Casimir bounds for a Heisenberg magnet on an infinite decorated chain of five sites per cell

Site i has spin sᵢ and spin vector Sᵢ (ħ = 1). H is the sum of h over all shifts of the site numbers by multiples of 5. Enclose the ground-state energy per cell, e₀, for
  (a) h = 4S₁·S₄ + S₁·S₅ + S₁·S₆ + 5S₂·S₅ + S₃·S₅ + S₃·S₆ + 4S₅·S₇, with all spins 1/2
  (b) h = S₁·S₄ + 5S₁·S₅ + 2S₁·S₆ + 5S₂·S₅ + S₃·S₅ + S₃·S₆ + 2S₅·S₇, with all spins 1/2
  (c) h = 3S₁·S₄ + 3S₁·S₅ + S₁·S₆ + 3S₂·S₅ + S₃·S₅ + S₃·S₆ − S₅·S₇, with spin 1/2 on sites 1 and 5; 3/2 on sites 2, 3 and 4

Bounds are rounded outwards (lower ones down, upper ones up). Percentages come from the rounded numbers as printed.

(a) Giving each term its own lowest eigenvalue, e₀ ≥ −51/4. Larger blocks can do better, and the addition of angular momenta solves some of them. Translates of a term count as the same term.

If the spins of two groups of sites add up to p ≥ q, the scalar product of their spin vectors is at least −q(p + 1). Allowing stars (a site with some of its neighbours), write h as the sum of the left sides in
  3S₁·S₄ ≥ −3·(1/2)·(3/2) = −9/4
  S₂·S₅ ≥ −(1/2)·(3/2) = −3/4
  (1/2)S₆·(S₃ + S₉) ≥ −(1/2)·(1/2)·2 = −1/2
  (1/2)S₆·(S₁ + S₃ + S₉ + S₁₀ + S₁₁) ≥ −(1/2)·(1/2)·(7/2) = −7/8
  3S₇·(S₅ + S₁₀) ≥ −3·(1/2)·2 = −3
  (1/2)S₅·(S₂ + S₃ + S₇) ≥ −(1/2)·(1/2)·(5/2) = −5/8
  (1/2)S₅·(S₁ + S₂ + S₃ + S₇) ≥ −(1/2)·(1/2)·3 = −3/4
The shared terms add up: 3 + 1/2 + 1/2 = 4 for S₁·S₄, S₅·S₇; 1 + 3 + 1/2 + 1/2 = 5 for S₂·S₅; 1/2 + 1/2 = 1 for S₃·S₆, S₁·S₅, S₃·S₅; (1/2)·2 = 1 for S₁·S₆. So e₀ ≥ −35/4 = −8.75. Allowing bipartite blocks (two groups with every bond between them) gains nothing.

For an upper bound, take the state, repeated every five sites, with
  the singlets S₁·S₄ = S₂·S₅ = −3/4
  S₃ᶻ = 1/2
A bond between separate factors of the state gives ⟨Sᵢᶻ⟩⟨Sⱼᶻ⟩. This gives ⟨h⟩ = 4·(−3/4) + 5·(−3/4) = −27/4 = −6.75.

Hence −8.75 ≤ e₀ ≤ −6.75, a gap of 30% of the trial energy's depth below the spectrum's mean (at 0).

(b) Term by term, e₀ ≥ −51/4.

Allowing stars, write h as the sum of the left sides in
  S₂·S₅ ≥ −3/4
  S₆·(S₁ + S₃ + S₉ + S₁₀ + S₁₁) ≥ −(1/2)·(7/2) = −7/4
  2S₅·(S₁ + S₂) ≥ −2·(1/2)·2 = −2
  S₅·(S₁ + S₂ + S₇) ≥ −(1/2)·(5/2) = −5/4
  S₅·(S₁ + S₂ + S₃ + S₇) ≥ −(1/2)·3 = −3/2
Here 1 + 2 + 1 + 1 = 5 for S₂·S₅, S₁·S₅; 1·2 = 2 for S₁·S₆; 1 + 1 = 2 for S₅·S₇. So e₀ ≥ −29/4 = −7.25. Allowing bipartite blocks gains nothing.

For an upper bound, take the state, repeated every five sites, with
  S₁ + S₂ (spin 1) and S₄ + S₅ (spin 1) coupled to spin 0, with scalar product −2
  S₃ᶻ = 1/2
In a group of sites at its largest spin p, Sᵢ acts as sᵢ/p times the group's spin, and an inner bond gives sᵢsⱼ. This gives ⟨h⟩ = −1/2 + 5·(−1/2) + 5·(−1/2) = −11/2 = −5.5.

Hence −7.25 ≤ e₀ ≤ −5.5, a gap of 32% of the trial energy's depth below the spectrum's mean (at 0).

(c) Term by term, e₀ ≥ −55/4.

Allowing stars, write h as the sum of the left sides in
  −S₅·S₇ ≥ −3/4
  2S₁·S₄ ≥ −2·(1/2)·(5/2) = −5/2
  S₂·S₅ ≥ −5/4
  (1/2)S₆·(S₃ + S₉ + S₁₀) ≥ −(1/2)·(1/2)·(9/2) = −9/8
  (1/2)S₆·(S₁ + S₃ + S₉ + S₁₀ + S₁₁) ≥ −(1/2)·(1/2)·(11/2) = −11/8
  S₅·(S₁ + S₂) ≥ −3/2
  S₅·(S₁ + S₂ + S₃) ≥ −(1/2)·(9/2) = −9/4
Here 2 + 1/2 + 1/2 = 3 for S₁·S₄; 1 + 1 + 1 = 3 for S₂·S₅; 1/2 + 1/2 = 1 for S₃·S₆; 1/2 + 1/2 + 1 + 1 = 3 for S₁·S₅; (1/2)·2 = 1 for S₁·S₆. So e₀ ≥ −43/4 = −10.75. Allowing bipartite blocks gains nothing.

For an upper bound, take the state, repeated every ten sites, with
  S₂ + S₃ (spin 3) and S₅ coupled to spin 5/2 up, with scalar product −2 and ⟨S₂ᶻ⟩ = ⟨S₃ᶻ⟩ = 10/7, ⟨S₅ᶻ⟩ = −5/14
  S₄ and S₁ coupled to spin 1 down, with scalar product −5/4 and ⟨S₁ᶻ⟩ = 1/4, ⟨S₄ᶻ⟩ = −5/4
  S₇ + S₈ (spin 3) and S₁₀ coupled to spin 5/2 down, with scalar product −2 and ⟨S₇ᶻ⟩ = ⟨S₈ᶻ⟩ = −10/7, ⟨S₁₀ᶻ⟩ = 5/14
  S₉ and S₆ coupled to spin 1 up, with scalar product −5/4 and ⟨S₆ᶻ⟩ = −1/4, ⟨S₉ᶻ⟩ = 5/4
The moments follow from a rule: if spins p and q are coupled to total spin S with Sᶻ = S, the first has the mean z component [S(S+1) + p(p+1) − q(q+1)]/(2S + 2). Two cells give e₀ ≤ [3·(−5/4) + 3·(1/4)·(−5/14) + (1/4)·(−1/4) + 3·(−1) − 1 + (10/7)·(−1/4) − (−5/14)·(−10/7) + 3·(−5/4) + 3·(−1/4)·(5/14) + (−1/4)·(1/4) + 3·(−1) − 1 + (−10/7)·(1/4) − (5/14)·(10/7)]/2 = −7015/784 ≤ −8.9477.

Hence −10.75 ≤ e₀ ≤ −8.9477, a gap of 20% of the trial energy's depth below the spectrum's mean (at 0).